A spin-3 Bose gas with collision energies 0, 5, 7, 7: bounds for all particle numbers

N bosons of spin f = 3 share one spatial mode, so each has 7 states. With n_F the number of pairs of total spin F = 0, 2, 4, 6,
H = 5 n₂ + 7 n₄ + 7 n₆.
Bound the ground-state energy E_N for every N, and the energy per pair e = lim 2E_N/N².

Bounds are rounded outwards (lower ones down, upper ones up). Gaps and percentages come from the printed numbers.

The energy per pair is linear in the fractions x_F of pairs with each F, and any condensate bounds it from above. In one Zeeman state the x_F are squared Clebsch–Gordan coefficients, and the energies are about 7 for |3⟩, 7 for |2⟩, 6.429 for |1⟩ and 5.619 for |0⟩. The lowest has x = (1/7, 4/21, 18/77, 100/231). Among all superpositions of two Zeeman states, the following have the two lowest interior minima. The state √p |3⟩ + √(1 − p) |−3⟩ has 7 p² + 7 (1 − p)² + (160/21) p(1 − p), which is 227/42 ≤ 5.405 at p = 1/2. The state √p |1⟩ + √(1 − p) |−1⟩ has (45/7) p² + (45/7) (1 − p)² + (64/7) p(1 − p), which is 11/2 ≤ 5.500 at p = 1/2. A search over all 7 amplitudes finds nothing below the best of these, so e ≤ 5.405, with x ≈ (0.143, 0.298, 0.058, 0.501).

For k = 1, …, 6, the rank-k multipole's square, N + 2 Σ R_k(F) n_F with the 6j symbol R_k(F) = 7{3 3 F; 3 3 k}, isn't negative. So G_k = Σ R_k(F) x_F ≥ −1/(N − 1), which tends to 0. Minimizing over the x_F under such conditions bounds e from below. Start from e ≥ 0 at x₀ = 1, and each time impose the violated one that gains most.
1. G₃ = (−6 x₀ + x₂ + x₄ + x₆)/6 is −1 there. Imposing G₃ ≥ 0 gives e ≥ 4.285, at x₀ = 1/7 and x₂ = 6/7. In its place, G₁ (which was −1.0) would give 4.000 and G₅ (which was −1.0) would give 3.529.
2. G₁ = (−12 x₀ − 9 x₂ − 2 x₄ + 9 x₆)/12 is −11/14 there. Imposing G₁ ≥ 0 gives e ≥ 5.333, at x₀ = 1/7, x₂ = 1/3 and x₆ = 11/21. In its place, G₄ (which was −0.29) would give 4.862.
All 6 now hold. As Σ x_F = 1,
5 x₂ + 7 x₄ + 7 x₆ = 16/3 + 4 G₃ + (4/3) G₁ + (11/9) x₄,
so for every N, (16/3) N(N − 1) − (16/3) N ≤ 2E_N ≤ (227/42) N(N − 1).

Unrounded, the best condensate has G₁ = 0, G₂ ≈ 0.42, G₃ = 0, G₄ ≈ 0.045, G₅ = 0, G₆ ≈ 0.27. With its energy rounded up to 5.405, the excess of 0.072 over 5.333 comes from the certificate's terms (multiplier times value in the unrounded state), led by (11/9)·0.0584 for x₄ (99%). The other 1% is rounding.

Any q of the bosons have at least the q-particle ground energy, so that energy per pair also bounds e. It can be taken for the plain H, or after subtracting the best multiples of the G_k.
q | levels | e ≥, plain | e ≥, with G_k | gap | time
2 | 4 | 0.000 | 5.333 | 7.3% | <1 ms
3 | 8 | 3.724 | 5.352 | 5.4% | 90 ms
4 | 18 | 3.724 | 5.361 | 4.5% | 0.2 s
6 | 58 | 4.450 | 5.372 | 3.3% | 0.2 s
8 | 151 | 4.749 | 5.382 | 2.3% | 0.3 s
12 | 676 | 5.007 | 5.388 | 1.7% | 1 s
Gaps are shares of 179/28 − 5.405, the gain over the mean pair energy. So 5.388 ≤ e ≤ 5.405, with the lower bound from the row q = 12, whose own certificate isn't printed. With the energy capped at that upper bound, the linear program proves that the optimal condensate has 0.132 ≤ x₀ and a spin per boson, √(12 G₁), of at most 0.63.

At finite N, the bounds on E_N are:
N | ≥ (same certificate) | ≥ (linear program at this N) | ≤ (diagonalization) | ≤ (condensate)
8 | 128.0 | 128.0 | 133.0 | 151.4
9 | 168.0 | 168.0 | 176.7 | 194.6
12 | 320.0 | 320.0 | 330.5 | 356.8
16 | 597.3 | 597.3 | 614.5 | 648.6
24 | 1408.0 | 1408.0 | 1441.8 | 1491.8